The best shape of cluster for the spinless t–V model on a chain with four-rings and five sites per cell at n = 1/5

Spinless fermions move on an infinite one-dimensional lattice with sites A, B, C, D and E in each cell. Each cell's bonds, with the far end's cell offset in brackets, are of three types:
  α: A–C, B–C
  β: A–E, B–E
  γ: C–D, C–D(1)
Coordination numbers are 2 for A, B, D and E, and 4 for C.

  H = Σ_bonds [−t T_ij + V n_i n_j],

with T_ij = c†_i c_j + h.c. and n_i = c†_i c_i. Here t = 1 and V = 1.5. There are n = 1/5 fermions per site, or 1 per cell, and e is the ground-state energy per site.

Which of these clusters of eight sites gives the highest lower bound on e? Sites are named by position, so B1 is site B of cell 1.
  (a) A0 C0 E0 C1 D1 C2 D2 D3
  (b) A0 C0 E0 C1 D1 A2 C2 D2
  (c) A0 B0 C0 D0 A1 C1 D1 E1
  (d) A0 B0 C0 A1 C1 D1 E1 D2
  (e) A0 B0 C0 D0 E0 C1 D1 D2
  (f) A0 B0 C0 E0 A1 C1 D1 D2
  (g) A0 B0 C0 D0 E0 A1 C1 D1
  (h) A0 B0 C0 E0 A1 C1 D1 E1
  (i) A0 B0 C0 E0 A1 B1 C1 D1

Bounds are rounded outwards (lower ones down, upper ones up), and a tiny safety margin can shift even round values. Gaps come from the printed numbers.

Averaging a ground state over the lattice's symmetries keeps its energy and gives equivalent terms equal means. The equivalent sites are A ~ B. So if a cluster operator h has the same total coefficient, for each type of term, as one cell of H − μ Σ n_i, then 5e − μ = ⟨h⟩, which is at least the lowest level λ of h over all sectors of particle number. Each bound has its own best μ, and a cluster's means refer to a mixture of the lowest states of h with the right density. A cell has two α bonds, two β bonds and two γ bonds, so with the sites numbered as listed, equal weights are:
cluster | bonds | shape | weight of a bond (α, β, γ) | of a site (A, C, D, E)
(a) | α 12, β 13, γ 25 45 47 67 68 | path | 2, 2, 2/5 | 2, 1/3, 1/3, 1
(b) | α 12 67, β 13, γ 25 45 48 78 | path | 1, 2, 1/2 | 1, 1/3, 1/2, 1
(c) | α 13 23 56, β 58, γ 34 37 67 | tree | 2/3, 2, 2/3 | 2/3, 1/2, 1/2, 1
(d) | α 13 23 45, β 47, γ 36 56 58 | tree | 2/3, 2, 2/3 | 2/3, 1/2, 1/2, 1
(e) | α 13 23, β 15 25, γ 34 37 67 68 | 4-ring, four dangling sites | 1, 1, 1/2 | 1, 1/2, 1/3, 1
(f) | α 13 23 56, β 14 24, γ 37 67 68 | 4-ring, four dangling sites | 2/3, 1, 2/3 | 2/3, 1/2, 1/2, 1
(g) | α 13 23 67, β 15 25, γ 34 38 78 | 4-ring, four dangling sites | 2/3, 1, 2/3 | 2/3, 1/2, 1/2, 1
(h) | α 13 23 56, β 14 24 58, γ 37 67 | 4-ring, four dangling sites | 2/3, 2/3, 1 | 2/3, 1/2, 1, 1/2
(i) | α 13 23 57 67, β 14 24, γ 38 78 | 4-ring, four dangling sites | 1/2, 1, 1 | 1/2, 1/2, 1, 1

Upper bounds come from trial states. Uncorrelated sites, filled at random, have energy 0.072. A Hartree–Fock state with about equal densities on equivalent sites gives e ≤ −0.44809. A matrix-product state of bond dimension 16 gives e ≤ −0.44970. A gap is the distance from a lower bound to −0.44970, relative to the energy 0.072 + 0.44970 = 0.52170 gained over the uncorrelated sites.

Each bound is at its best μ. N lists the particle numbers in one optimal mixture, with uncertified probabilities.
cluster | equal weights | optimized weights | gap | N | seconds
(a) | −0.54040 | −0.48603 | 7.0% | 1 (0.22), 2 (0.77), 3 (0.01) | 0.1
(b) | −0.52639 | −0.48582 | 6.9% | 1 (0.17), 2 (0.83) | 0.1
(c) | −0.54318 | −0.46830 | 3.6% | 1 (0.36), 2 (0.64) | 0.1
(d) | −0.53183 | −0.46877 | 3.7% | 1 (0.35), 2 (0.65) | 0.1
(e) | −0.48161 | −0.45285 | 0.60% | 1 (0.511), 2 (0.438), 3 (0.050), others (0.001) | 0.2
(f) | −0.48387 | −0.46588 | 3.1% | 1 (0.34), 2 (0.66) | 0.1
(g) | −0.47019 | −0.45278 | 0.59% | 1 (0.42), 2 (0.54), 3 (0.04) | 0.1
(h) | −0.46846 | −0.46506 | 2.9% | 1 (0.34), 2 (0.66) | <0.1
(i) | −0.47962 | −0.46327 | 2.6% | 1 (0.32), 2 (0.68) | <0.1

Cluster (g) is best after optimization, while with equal weights (h) is best. Here a cluster with more bonds always gives the better optimized bound. Reweighting helps (c) most, by 0.07488.

The weights of (a), at μ = −2.07, round to
  h = −2 T_12 − 2 T_13 − 0.67 T_25 − 0.8 T_45 − 0.38 T_47 − 0.15 T_67 + 3 n_1 n_2 + 3 n_1 n_3 + 1.57 n_2 n_5 + 0.66 n_4 n_5 + 0.42 n_4 n_7 + 0.35 n_6 n_7 + 4.14 n_1 + 1.58 n_2 + 0.42 n_4 + 0.07 n_6 + 1.52 n_5 + 0.55 n_7 + 2.07 n_3.
With 0, 1, 2, … fermions the lowest levels are about 0.00, −0.360, −0.360, −0.360, −0.17, 1.21, 3.58, 7.84, 19.35. The proved minimum gives e ≥ [−0.36024 − 2.07]/5 ≥ −0.48605. A separate certificate, not shown, has less rounded coefficients, and its own minimum over all particle numbers gives −0.48603.

For (g), at μ = −1.208, h is the sum over rows of the coefficient times the average of the operators.
operators | equal share | mean at equal shares (uncertified) | optimized coefficient, rounded
T_ij on α bonds, total −2:
  T_13, T_23 | 2/3 | 0.48 | −1.967
  T_67 | 1/3 | 0.41 | −0.033
T_ij on γ bonds, total −2:
  T_34 | 1/3 | 0.28 | −0.363
  T_38 | 1/3 | 0.32 | −1.021
  T_78 | 1/3 | 0.49 | −0.616
n_i n_j on α bonds, total 3:
  n_1 n_3, n_2 n_3 | 2/3 | 0.01 | 2.801
  n_6 n_7 | 1/3 | 0.0002 | 0.199
n_i n_j on γ bonds, total 3:
  n_3 n_4 | 1/3 | 0.00001 | 0.825
  n_3 n_8 | 1/3 | 0.03 | 1.304
  n_7 n_8 | 1/3 | 0.01 | 0.871
n_i on A and B, total 2.416:
  n_1, n_2 | 2/3 | 0.21 | 2.378
  n_6 | 1/3 | 0.13 | 0.038
n_i on C, total 1.208:
  n_3 | 1/2 | 0.32 | 0.999
  n_7 | 1/2 | 0.34 | 0.209
n_i on D, total 1.208:
  n_4 | 1/2 | 0.06 | −0.209
  n_8 | 1/2 | 0.21 | 1.417
The terms that leave no choice add −2(T_15 + T_25)/2 + 3(n_1 n_5 + n_2 n_5)/2 + 1.208 n_5.
The levels are about 0.00, −1.056, −1.056, −1.055, −0.84, 0.93, 3.30, 7.95, 15.04. The proved minimum gives e ≥ [−1.05639 − 1.208]/5 ≥ −0.45288. A separate certificate with less rounded coefficients gives −0.45278. Equal weights let ⟨T_78⟩ exceed ⟨T_34⟩ by 0.21, and the optimum brings both to about 0.29.

The gap 0.00308 of (g) splits among the terms of H by the difference of their uncertified means:
term | coefficient per site | mean in the bound | in the best trial state | part of the gap
T_ij on α bonds | −0.4 | 0.48750 | 0.50081 | −0.0053
T_ij on β bonds | −0.4 | 0.36766 | 0.37289 | −0.0021
T_ij on γ bonds | −0.4 | 0.29304 | 0.26740 | 0.0103
n_i n_j on α bonds | 0.6 | 0.00239 | 0.00141 | −0.0006
n_i n_j on β bonds | 0.6 | 0.00031 | 0.00010 | −0.0001
n_i n_j on γ bonds | 0.6 | 0.00815 | 0.00972 | 0.0009

Two shapes can share H, each adding its own λ. Pairing (g) with (a), (b), (c), (d), (e), (f), (h) or (i) gains nothing at this precision.

Result: −0.45278 ≤ e ≤ −0.44970, a gap of 0.59%. The lower bound comes from the separate certificate for cluster (g).

With V tripled, the optimized bounds become (a) −0.48206, (b) −0.48157, (c) −0.46209, (d) −0.46236, (e) −0.44529, (f) −0.45813, (g) −0.44504, (h) −0.45762 and (i) −0.45551, so the lead is unchanged.